Band minimum with anisotropic spin–orbit coupling, in a hexagonal lattice with plane group p6mm

A spin-½ particle in the infinite plane has H = p² + 0.6 p₁σy − 0.3 p₂σx + V, where p₁ and p₂ are the components of −i∇ along ∇x and across it (on the side of ∇y), and

V = 0.6 C₁ + 0.2 C₂ − 0.2 C₃ + 0.2 C₄
C₁ = cos x + cos y + cos(x − y)
C₂ = cos(2x − y) + cos(x − 2y) + cos(x + y)
C₃ = cos 2x + cos 2y + cos(2x − 2y)
C₄ = cos 3x + cos 3y + cos(3x − 3y)

The coordinates are the phases bᵢ·r of the cell's reciprocal basis, so ∇² = ∂x² + ∂x∂y + ∂y², with energies in units of ħ²b₁²/2m. Reciprocal vectors G = (h, j) have integer entries, and |G|² = h² + hj + j². Bound its least energy E₁ over all Bloch vectors.

Bounds are rounded outwards (lower ones down, upper ones up), and squared distances are rounded up. Percentages come from the printed numbers.

Term by term V ≥ −(0.6×3 + 0.2×3 + 0.2×3 + 0.2×3) = −3.6, and subdividing the cell proves V ≥ v = −1.61. First bound E₀, the least energy of p² + V, whose eigenfunction is positive and so fully symmetric.

function | t = p² | mean square
f₁ = 1 | 0 | 1
f₂ = cos x + cos y + cos(x − y) | 1 | 3/2
f₃ = cos(2x − y) + cos(x − 2y) + cos(x + y) | 3 | 3/2
f₄ = cos 2x + cos 2y + cos(2x − 2y) | 4 | 3/2
f₅ = cos(3x − 2y) + cos(3x − y) + cos(2x − 3y) + cos(2x + y) + cos(x − 3y) + cos(x + 2y) | 7 | 3
f₆ = cos 3x + cos 3y + cos(3x − 3y) | 9 | 3/2
f₇ = cos(4x − 3y) + cos(4x − y) + cos(3x − 4y) + cos(3x + y) + cos(x − 4y) + cos(x + 3y) | 13 | 3
f₈ = cos 4x + cos 4y + cos(4x − 4y) | 16 | 3/2

C₁f₁ = f₂
C₂f₁ = f₃
C₃f₁ = f₄
C₄f₁ = f₆
Vf₁ = 0.6 f₂ + 0.2 f₃ − 0.2 f₄ + 0.2 f₆
C₁f₂ = (3/2) f₁ + f₂ + f₃ + (1/2) f₄
C₂f₂ = f₂ + f₄ + (1/2) f₅
C₃f₂ = (1/2) f₂ + f₃ + (1/2) f₅ + (1/2) f₆
C₄f₂ = (1/2) f₄ + (1/2) f₅ + (1/2) f₇ + (1/2) f₈
Vf₂ = 0.9 f₁ + 0.7 f₂ + 0.4 f₃ + 0.6 f₄ + 0.1 f₅ − 0.1 f₆ + 0.1 f₇ + 0.1 f₈

Orthogonal to f₁ and f₂, p² + V ≥ t + v ≥ 3 − 1.61 = 1.39. So E = −0.36 is a lower bound if the Schur complement of p² + V − E on f₁ and f₂ is nonnegative. Each other function lowers that by at most the product of its couplings over t + v − E, which leaves [[a, b], [b, c]], with
a = 0.36 − 0.06/1.75 − 0.06/2.75 − 0.06/7.75 ≥ 0.2961
c = 3.09 − 0.24/1.75 − 0.54/2.75 − 0.03/5.75 − 0.015/7.75 − 0.03/11.75 − 0.015/14.75 ≥ 2.7457
|b| = |0.9 − 0.12/1.75 + 0.18/2.75 + 0.03/7.75| ≤ 0.9008
As a > 0 and ac ≥ b², E₀ ≥ −0.36. From above, f₁ + u f₂ has energy (1.8 u + 2.55 u²)/(1 + 1.5 u²), and u = −0.3 gives E₀ ≤ −0.273. More functions give −0.33659 ≤ E₀ ≤ −0.33658.

Without V the least energy is min [p² − 0.6 |p|] = −0.09, so E₁ ≥ −1.7000. Multiplying the minimizing spinor plane wave by that eigenfunction gives E₁ ≤ E₀ − 0.09 ≤ −0.4265. Completing squares, H = (p₁ + 0.3σy)² + (p₂ − 0.15σx)² − 0.1125 + V. A gauge field, even a matrix one, can't bring the kinetic energy below that of the spinor's modulus, so this diamagnetic inequality gives E₁ ≥ E₀ − 0.1125 ≥ −0.4491. Or give a share s of p² to the spin terms and the rest to V, and add the two parts' least energies. These rows include the best of s = 0.1, 0.2, …, 0.9:

s | spin part ≥ | lattice part ≥ | E₁ ≥
0.3 | −0.3000 | −0.4109 | −0.7109
0.5 | −0.1800 | −0.4887 | −0.6687
0.7 | −0.1286 | −0.6246 | −0.7532

V's symmetries that keep the two axes, with the spin turned to match, and time reversal leave 1/4 of the zone, a quadrilateral with corners Γ = (0, 0), M = (1/2, 0), K = (1/3, 1/3) and K′ = (−1/3, 2/3). Keep 218 spinor waves, and use H ≥ p² − 0.6 |p| − 1.61 on the rest, with |p| ≥ |G| − max |k|, in a Schur complement at energy 0.4, to get a lower matrix. Cut the domain into cells, and let μ be the lower matrix's least eigenvalue at k, which is at most the lowest band there. For any point c, μ − |k − c|² is concave in k, so its least value at the corners bounds the whole cell. With rounded entries, eight triangles give E₁ ≥ −0.4466:

corners | μ there | c | squared distance to c | least difference
(−1/6, 1/3), (−1/12, 5/12), K′ | −0.3709, −0.3609, −0.3856 | (−0.26, 0.53) | 0.0291, 0.0241, 0.0141 | −0.4000
(−1/6, 1/3), (1/6, 1/6), (−1/12, 5/12) | −0.3709, −0.4196, −0.3609 | (0.1, 0.2) | 0.0534, 0.0034, 0.0409 | −0.4243
(−1/12, 5/12), (0, 1/2), K′ | −0.3609, −0.3311, −0.3856 | (−0.26, 0.59) | 0.0307, 0.0523, 0.0057 | −0.3916
Γ, (1/6, 1/6), (−1/6, 1/3) | −0.3625, −0.4196, −0.3709 | (0.1, 0.18) | 0.0604, 0.0038, 0.0538 | −0.4247
Γ, M, (1/6, 1/6) | −0.3625, −0.4009, −0.4196 | (0.29, 0) | 0.0841, 0.0441, 0.0225 | −0.4466
(1/6, 1/6), (0, 1/2), (−1/12, 5/12) | −0.4196, −0.3311, −0.3609 | (0.16, 0.17) | 0.0001, 0.0817, 0.0601 | −0.4210
(1/6, 1/6), K, (0, 1/2) | −0.4196, −0.3856, −0.3311 | (0.22, 0.22) | 0.0086, 0.0386, 0.0652 | −0.4282
(1/6, 1/6), M, K | −0.4196, −0.4009, −0.3856 | (0.3, 0.14) | 0.0150, 0.0316, 0.0450 | −0.4346

Ritz's value at about (0.301, 0), found by the bisection below, gives E₁ ≤ −0.431469. The slack is the distance to the best upper bound, as a share of E₀ − E₁ ≈ 0.0949. Now bisect the worst cell repeatedly, each half keeping its parent's bound if that is better. Here the corner values and distances aren't rounded.

method | E₁ ≥ | slack | time
diamagnetic | −0.4491 | 19% | –
sharing, s = 0.5 | −0.6687 | 250% | –
two triangles | −0.4896 | 61% | 73 ms
eight triangles | −0.4457 | 15% | 0.5 s
30 triangles | −0.431474 | 0.0053% | 1.9 s

So −0.431474 ≤ E₁ ≤ −0.431469. At Γ the band is at least −0.3625, so the minimum isn't there. The spin terms gain between 1.05 and 1.06 times what they do without V. At other couplings:

spin–orbit terms times | E₀ − E₁ | without V | a near-best k
0.5 | [0.0236, 0.0237] | 0.0225 | (0.15, 0)
1 | [0.0948, 0.0949] | 0.0900 | (0.30, 0)
1.5 | [0.2196, 0.2199] | 0.2025 | (0.43, 0.13)